Weighted clusters for the spin-1 XY model on a five-coordinated tetragonal net, J = (0.4, 0.5, −1), Δ = 0

Spins 1 sit on an infinite five-coordinated tetragonal net. Its 3D cell has eight sites (A1 to A8), and A8(1,0,1) is A8 shifted by (1,0,1) cells. Each cell's 20 bonds form three symmetry classes:
class 1, J₁ = 0.4: A1–A7, A2–A8(1,0,1), A3–A4, A5–A6 (making dimers)
class 2, J₂ = 0.5: A1–A3, A1–A3(0,1,0), A2–A5, A2–A5(0,−1,0), A4–A8, A4–A8(1,0,0), A6–A7, A6–A7(1,0,0) (making chains)
class 3, J₃ = −1: A1–A2, A1–A2(0,0,−1), A3–A5(−1,−1,0), A3–A5(−1,−1,−1), A4–A6, A4–A6(0,0,−1), A7–A8(0,1,0), A7–A8(0,1,1) (making chains)
H = Σ J (SˣᵢSˣⱼ + SʸᵢSʸⱼ + Δ SᶻᵢSᶻⱼ) counts each bond once, with Δ = 0 and ħ = 1. Bound the ground-state energy per site, e.

Bounds are rounded outwards (lower ones down, upper ones up), and the levels in the term-by-term sum down. Unless stated otherwise, gaps and percentages come from the printed numbers.

Let t₁, t₂, t₃ be the means of ⟨SˣSˣ + SʸSʸ⟩ over each class and z₁, z₂, z₃ those of ⟨SᶻSᶻ⟩ over each class. Then e = 0.2 t₁ + 0.5 t₂ − t₃. One bond splits by its total Sᶻ, with levels ±√0.32, 0, −0.4, 0.4, 0 in class 1; ±√0.5, 0, −0.5, 0.5, 0 in class 2; ±√2, 0, 1, −1, 0 in class 3. Term by term, e ≥ −(1/2) × 0.5657 − 0.7072 − 1.4143 > −2.4044.

Any state bounds e from above. These repeat a unit along the given cell vectors, perhaps with commuting or disjoint gates on top, so that interval arithmetic can evaluate them on the infinite lattice.
optimized unit | repeated by | e ≤
eight unentangled spins | (1,0,0) (0,1,0) (0,0,1) | −1.7 + 10⁻⁶
eight spins with 20 commuting gates exp(−iθSᶻSᶻ), one a bond, in local axes | (1,0,0) (0,1,0) (0,0,1) | −1.7551
four 6-site clusters | (1,0,0) (0,1,0) (0,0,3) | −1.7377
four 6-site clusters joined by three 3-site and three 2-site gates | (1,1,−1) (1,0,1) (0,1,1) | −1.7464

For Anderson's cluster bound, spread one cell's total couplings, 1.6 for t₁, 4 for t₂, −8 for t₃, 0 for z₁, 0 for z₂ and 0 for z₃, over the matching terms in a cluster, to make an operator W. Averaged over its symmetry copies, ⟨W⟩ = 8e in the ground state, so e ≥ λ/8 for its lowest eigenvalue λ. The weights can be tuned, and other terms added with weights that cancel over equivalent places, since neither changes that average. These are five of 38 clusters tried with tuned weights, each the best trade-off of bound and simplicity in its size range, except III, picked as a weaker contrast:
I, A1 with four of its five neighbours: A1, A7, A3(0,1,0), A2(0,0,−1), A2
II, A1 with its five neighbours: A1, A7, A3(0,1,0), A3, A2(0,0,−1), A2
III, a class-1 bond with four of its eight neighbours: A1, A7, A6, A3(0,1,0), A2(0,0,−1), A8(0,1,1)
IV, A1 with its five neighbours and one further site: A1, A7, A3(0,1,0), A3, A2(0,0,−1), A2, A5(−1,0,0)
V, A1 with its five neighbours and three further sites: A1, A7, A3(0,1,0), A3, A2(0,0,−1), A2, A4, A6, A5(−1,0,0)

The table has certified lower bounds on e, with the number of free weights in brackets. The gap is from a row's best bound to the best trial state's energy, relative to that energy's magnitude, 1.7551.
cluster | sites | bonds by class | equal weights | tuned weights | added one- and two-site terms | added three-site terms | gap | seconds
I | 5 | 1+1+2 | −1.9087 | −1.9087 (2) | −1.9026 (7) | none free | 8.4% | 0.2
II | 6 | 1+2+2 | −1.8732 | −1.8732 (4) | −1.8695 (11) | none free | 6.5% | 0.3
III | 6 | 1+2+2 | −1.9623 | none free | −1.9545 (2) | none free | 11% | 0.3
IV | 7 | 1+2+3 | −1.8882 | −1.8604 (6) | −1.8521 (21) | −1.8521 (28) | 5.5% | 2
V | 9 | 2+3+4 | −1.9026 | −1.8515 (12) | −1.8311 (56) | not run | 4.3% | 40
On V, tuned weights close 35% of the gap from −1.9026 and added one- and two-site terms 14%. The 5 sites of I beat the 6 of III by 0.0519.

Number the sites of IV from 1 to 7. Each row's terms share its weight evenly.
for | terms | equal weight | mean in a ground state of that W | tuned weight
t₁ | 1–2 | 1.6 | −1.074 | 1.6
t₂ | 1–3 | 2 | −0.946 | 3.2
t₂ | 1–4 | 2 | −1.090 | 0.8
t₃ | 1–5 | −8/3 | 1.116 | −3.7
t₃ | 1–6 | −8/3 | 1.116 | −3.6
t₃ | 3–7 | −8/3 | 1.262 | −0.7
z₁ | 1–2 | 0 | −0.080 | 0
z₂ | 1–3 | 0 | −0.065 | −1.1
z₂ | 1–4 | 0 | −0.097 | 1.1
z₃ | 1–5 | 0 | −0.124 | 0
z₃ | 1–6 | 0 | −0.124 | 0
z₃ | 3–7 | 0 | −0.302 | 0
Equal weights let t₃ be 1.116 on 1–5 but 1.262 on the equivalent 3–7. Tuning gives these two terms the weights −3.7 and −0.70, and both means become 1.127 in a mixture of the tuned W's lowest states. For total Sᶻ = 0, 1, 2, 3, 4, W's lowest levels are −14.8829, −14.7721, −14.4121, −13.7059, −12.4591, and no other sector goes below the least of them. With these rounded weights, interval Cholesky factorization proves W ≥ −14.8830, so e ≥ −1.8604.

That optimum still tells apart operators that the lattice makes equivalent. Added terms equalize the sets (a), (b) and (c) in turn, each the best of up to four tried, using eight of the 15 further free weights.
set | added terms | mean just before its turn | weight
(a) | SˣSˣ + SʸSʸ on 1–7 | −0.973 | 1.93
(a) | SˣSˣ + SʸSʸ on 4–5 | −1.044 | −1.93
(b) | (Sᶻ₁)² | 0.498 | 1.08
(b) | (Sᶻ₂)² | 0.458 | −0.14
(b) | (Sᶻ₃)² | 0.487 | 0.07
(b) | (Sᶻ₄)² | 0.444 | −0.25
(b) | (Sᶻ₅)² | 0.447 | −0.86
(b) | (Sᶻ₆)² | 0.470 | 0.04
(b) | (Sᶻ₇)² | 0.464 | 0.06
(c) | Sᶻ₁Sᶻ₇ | −0.031 | −1.07
(c) | Sᶻ₄Sᶻ₅ | −0.024 | 1.07
The twelve earlier weights are now 1.6, 1.39, 2.61, −6.35, −2.36, 0.71, 0, 0.37, −0.37, −2.51, 1.59, 0.92. With this rounding, W ≥ −14.8170, so e ≥ −1.8522, a gain of 0.0082. With unrounded weights, the three steps bring 45%, 47% and 8% of the gain. The table's −1.8521 comes from a separate certificate, with all 21 free weights tuned to seven decimals.

The best lower bound is the table's entry for V with added one- and two-site terms, whose certificate isn't printed. So −1.8311 ≤ e ≤ −1.7551, which is 0.0551 to 0.1311 below the unentangled state's −1.7. Quantum Monte Carlo on 1728 sites at temperature 1/20 gives an uncertified −1.7635 ± 0.0006, 89% of the way from the lower bound to the upper.
uncertified mean | optimum of cluster V | best trial state | difference × coefficient in e
t₁ | −1.0336 | −0.9951 | 0.0077
t₂ | −1.0336 | −1.0037 | 0.0150
t₃ | 1.1075 | 1.0543 | 0.0532
z₁ | −0.0585 | −0.0301 | 0.0000
z₂ | −0.0605 | −0.0382 | 0.0000
z₃ | −0.1165 | −0.0832 | 0.0000
The last column adds up to 0.0759, which differs from cluster V's gap of 0.0760 owing to rounding.

Retuning cluster IV, without added terms, at other values of Δ gives these bounds, beside some of its uncertified means:
Δ | e ≥ | z₁ | z₂ | z₃
−0.6 | −1.9471 | −0.01 | −0.01 | −0.22
−0.4 | −1.9097 | −0.03 | −0.04 | −0.19
−0.2 | −1.8814 | −0.05 | −0.06 | −0.16
0.2 | −1.8459 | −0.08 | −0.09 | −0.12
0.4 | −1.8383 | −0.09 | −0.11 | −0.09
0.8 | −1.8497 | −0.14 | −0.16 | −0.01
Used as a trial state at another Δ, the original ground state has energy e + (0.2 z₁ + 0.5 z₂ − z₃)(Δ), which can't be below that row's bound. Since e ≤ −1.7551, Δ = 0.8 gives 0.2 z₁ + 0.5 z₂ − z₃ ≥ (−1.8497 + 1.7551)/0.8 ≥ −0.119 and Δ = −0.6 gives 0.2 z₁ + 0.5 z₂ − z₃ ≤ (−1.9471 + 1.7551)/(−0.6) ≤ 0.320.